Delsarte–Yudin bounds for 84 particles on the sphere S⁷ with the logarithmic repulsion −ln r

N = 84 classical particles lie on the unit sphere in ℝ⁸, and r is the chord between two. The energy E sums −ln r over all 3486 pairs, and E₀ is its minimum.

Bounds are rounded outwards (lower ones down, upper ones up). Gaps come from the printed bounds.

With t = x·y = 1 − r²/2, a pair has f(t) = −½ ln(2 − 2t). The zonal polynomials of S⁷ are P₁ = t, P₂ = (8t² − 1)/7, P₃ = (10t³ − 3t)/7, P₄ = (40t⁴ − 20t² + 1)/21, P₅ = (56t⁵ − 40t³ + 5t)/21, P₆ = (896t⁶ − 840t⁴ + 180t² − 5)/231, … By the addition theorem, each structure factor S_k = 1 + (1/42) Σ_pairs P_k(t) is a sum of squares. For h = Σ c_k P_k,
E = 3528 c₀ − 42 h(1) + Σ_pairs (f − h) + 42 Σ_(k≥1) c_k S_k,
so E₀ ≥ 3528 c₀ − 42 h(1) if h ≤ f and c₁, c₂, … ≥ 0.

Where should h touch f? The uniform moments are ⟨t^j⟩ = 0, 1/8, 0, 3/80, 0, 1/64, … If S₁ to S_m vanished, a particle's 83 partners would have Σ t^j = 84⟨t^j⟩ − 1 = −1, 19/2, −1, 43/20, −1, 5/16, … up to j = m. Rule m, the Gauss or Radau quadrature for these sums, puts w partners at each root t of a polynomial. As f's derivatives are nonnegative, its Hermite interpolant there is an h ≤ f. Each has c_k ≥ 0, and proves E₀ ≥ 42 Σ w f. The last column is the rule's own 1 + Σ w P_(m+1)(t), which no real configuration can make negative. All entries are calculated from the unrounded t and w.
m | polynomial | t (w) | f(t) | lower bound | S_(m+1)
1 | 83t + 1 | −0.012 (83) | −0.3526 | −1230 | −11
2 | (t + 1)(164t − 17) | −1 (8.7), 0.104 (74.3) | −0.6931, −0.2919 | −1164.1 | −11
3 | 150t² + 14t − 17 | −0.387 (37.27), 0.293 (45.73) | −0.5100, −0.1731 | −1130.74 | −1.9
4 | (t + 1)(170t² − 6t − 17) | −1 (1.32), −0.299 (42.61), 0.334 (39.07) | −0.6931, −0.4774, −0.1431 | −1127.553 | −0.69
5 | 100t³ + 70t² − 16t − 7 | −0.790 (3.69), −0.256 (42.43), 0.346 (36.88) | −0.6378, −0.4605, −0.1341 | −1127.085 | 2.6
At m = 6, the rule has a root outside (−1, 1). Rule 5 has S₇ = 1.8, S₈ = −0.11, S₉ = 0.75, S₁₀ = 1.3, S₁₁ = 1.1.

For an explicit h of degree 5, round the nodes to −0.8, −0.8, −0.25, −0.25, 0.35, 0.35 (doubled where h is tangent). Calculated unrounded and shown to 6 decimals, f's divided differences are
order 0: −0.640467, −0.640467, −0.458145, −0.458145, −0.131182, −0.131182
order 1: 0.277778, 0.331494, 0.4, 0.544939, 0.769231
order 2: 0.097665, 0.124557, 0.241565, 0.37382
order 3: 0.048894, 0.101746, 0.220426
order 4: 0.045959, 0.1032
order 5: 0.049775
h = −0.640467 + 0.277778(t + 0.8) + 0.097665(t + 0.8)² + 0.048894(t + 0.8)²(t + 0.25) + 0.045959(t + 0.8)²(t + 0.25)² + 0.049775(t + 0.8)²(t + 0.25)²(t − 0.35)
= −0.346774 + 0.498868t + 0.251901t² + 0.183609t³ + 0.133065t⁴ + 0.049775t⁵
= −0.310297 + 0.560173 P₁ + 0.27863 P₂ + 0.153414 P₃ + 0.069859 P₄ + 0.018666 P₅.
Here f − h = (t + 0.8)²(t + 0.25)²(t − 0.35)² f⁽⁶⁾(ξ)/720 ≥ 0, h(1) = 0.7704 and E₀ ≥ −1127.09.

Rule 5 violates S₈ ≥ 0. Linear programs go further, with h ≤ f proved in interval arithmetic.
degree | k > 5 held at S_k ≈ 0 | nearest shells t (w) with w ≥ 0.01, uncertified | lower bound | next S_k ≤ −0.002 (k ≤ 20) | seconds
8 | 8 | −0.774 (3.74), −0.254 (42.32), 0.346 (36.84) | −1127.081 | – | 0.06

The best of 805 numerical descents has, numerically, 23 kinds of site, with t from −1 to 0.509. Its verified energy gives −1127.081 ≤ E₀ ≤ −1126.651. Random positions average −1074.85, so the correlation energy (the amount that the upper bound saves) is 51.80. Relative to the correlation energy, the gap is 200% at degree 1, 72% at 2, 7.9% at 3, 1.7% at 4, 0.84% at 5 and 0.83% at 8.

Of the remaining gap of 0.430, Σ (f − h) supplies 73.6% (all shares are uncertified, and from unrounded values). Here the trial's pairs are assigned to the relaxed optimum's nearest shell in t:
r | partners, relaxed | partners, trial | share of gap
1.143 | 36.8 | 40.05 | 60.0%
1.584 | 42.3 | 41.95 | 13.6%
1.884 | 3.74 | 0 | 0%
2.000 | 0.097 | 1 | under 0.1%
The S_k supply 26.4%. Forbidding P_k at degree 8 adds the last column to the relative gap. A 0 means zero within the solvers' tolerance.
k | c_k | relaxed S_k | trial S_k | share of gap | loss
1 | 0.560 | 0 | 0 | 0% | 1500%
2 | 0.278 | 0 | 0.00012 | 0.3% | 187%
3 | 0.153 | 0 | 0 | 0% | 61%
4 | 0.0692 | 0 | 0.018 | 12.4% | 7.1%
5 | 0.0185 | 0 | 0 | 0% | 0.90%
6 | 0 | 2.6 | 3.3 | 0% | 0
7 | 0 | 1.7 | 0 | 0% | 0
8 | 0.000939 | 0 | 1.5 | 13.7% | 0.0083%

No slack term can exceed the gap, so a ground state has every r ≥ 0.34 (by interval bounds on the last f − h; the trial's least is 0.991) and S₁ ≤ 0.430/(42c₁) ≤ 0.019, or |Σx| ≤ 1.3.